Twelve bosons on Haldane's sphere at 2l = 7 with Gaussian repulsion

N = 12 bosons share the 8 orbitals of one Landau level on a sphere, a finite shell with l = 7/2. That is one flux quantum above the value 2l = (2/3) N − 2 of the Read–Rezayi ν = 3/2 state. With n_m the number of pairs of angular momentum 2l − m (m even), and Haldane's pseudopotentials V_m as coefficients,
H = 0.396 n₀ + 0.066 n₂ + 0.013 n₄ + 0.004 n₆.
These are the rounded values for exp(−r²/2) in the n = 0 Landau level, with r the chord in magnetic lengths ℓ and radius √(7/2). There is no neutralizing background. Bound the ground-state energy E.

Bounds are rounded outwards (lower ones down, upper ones up), and the certificate's constant down. Gaps come from the printed numbers.

The 4 numbers n_m ≥ 0 sum to 66. Spread evenly over the pair states they give 12.41, the mean energy of all 50,388 states. The occupations 30007002 of the L_z orbitals give E ≤ 8.86. An unrestricted condensate (50 ms) gives E ≤ 9.59. The best vector in 1,656 occupation states (30 ms) gives E ≤ 7.56. Gaps to the best upper bound are given as shares of the 4.85 gained below that mean.

Minimizing ⟨H⟩ over mean n_m, under conditions that every state obeys, bounds E from below. The rank-k density multipole has the square G_k = 12 + 2 Σ R_k(m) n_m ≥ 0, where the 6j symbol in R_k(m) = 8(−1)^m{7/2 7/2 7−m; 7/2 7/2 k} makes it a polynomial in x = (7 − m)(8 − m)/31.5 − 1: R₁ = x, R₂ = (63 x² + 2 x − 21)/40.
With G₁ alone, the minimum 4.09 has n₂ = 61 and n₄ = 5, where R₁ ≈ −0.048, −0.619 and G₁ = 0. Dually, with rounded multipliers, every V_m ≥ 0.0704 + 0.0928 R₁, and Σ R_k n_m ≥ −6, so E ≥ 66·0.0704 − 6·0.0928 ≥ 4.08.
With G₁ and G₂ alone, the minimum 7.12 has n₀ = 425/39, n₂ = 543/13 and n₆ = 40/3, where R₂ ≈ 0.467, −0.524, 0.810 and G₁ = G₂ = 0. Dually, again with rounded multipliers, every V_m ≥ 0.1420 + 0.2531 R₁ + 0.1222 R₂, so E ≥ 66·0.1420 − 6·0.3753 ≥ 7.12.
With G₁, …, G₃ alone, the minimum 7.13 has n₀ ≈ 10.98, n₂ = 538/13, n₄ = 7/11 and n₆ = 13, where R₃ ≈ 0.212, −0.013, 0.403, −0.619 and G₁ = G₂ = G₃ = 0.
Each row gives the bound, and the multipole that its minimum violates most, both from unrounded n_m.
conditions | E ≥ | gap | worst multipole | time
G_k, k ≤ 1 | 4.09 | 72% | G₂ = −51 | <1 ms
G_k, k ≤ 2 | 7.12 | 9.1% | G₃ = −0.97 | <1 ms
G_k, k ≤ 3 | 7.13 | 8.9% | all ≥ 0 | <1 ms
Onsager's choice, subtracting the potential's own multipole expansion, gives 6.97 (gap 12%).

A rounded certificate for the full linear program subtracts
0.12 G₁ + 0.063 G₂ + 0.014 G₃
from H, leaving the constant −2.3640 and pair energies ≥ 0.1437. So E ≥ 66·0.1437 − 2.3640 ≥ 7.12. The best trial state's excess of 0.44 over that sits, by unrounded values, in G₃ (52%) and G₂ (44%), with the other 4% in smaller terms. The unrounded certificate, which isn't printed, proves the stronger 7.13.

In all, 7.13 ≤ E ≤ 7.56, with the lower bound from the unrounded certificate.

The mean n_m at each optimum, and the structure factor from all the unrounded n_m (uncertified):
m | x | spread evenly | linear program | best trial
0 | 0.78 | 27.50 | 10.98 | 13.03
2 | −0.05 | 20.17 | 41.38 | 33.61
4 | −0.62 | 12.83 | 0.64 | 11.34
6 | −0.94 | 5.50 | 13.00 | 8.02
G_k/12 for k = 1, …, 7, linear program: 0, 0, 0, 4.95, 3.43, 1.19, 2.82.
Best trial: 0.00, 0.25, 1.32, 3.31, 2.98, 2.23, 2.53.

Adding ⟨H⟩ ≤ 7.56 and extremizing each quantity proves that every ground state has 10.97 ≤ ⟨n₀⟩ ≤ 13.46, 29.71 ≤ ⟨n₂⟩ ≤ 41.59, 25.06 ≤ ⟨G₄⟩ ≤ 60.08 and G₁ ≤ 3.44. As L(L + 1) = 15.75 G₁, its angular momentum is L ≤ 6, out of a possible 42.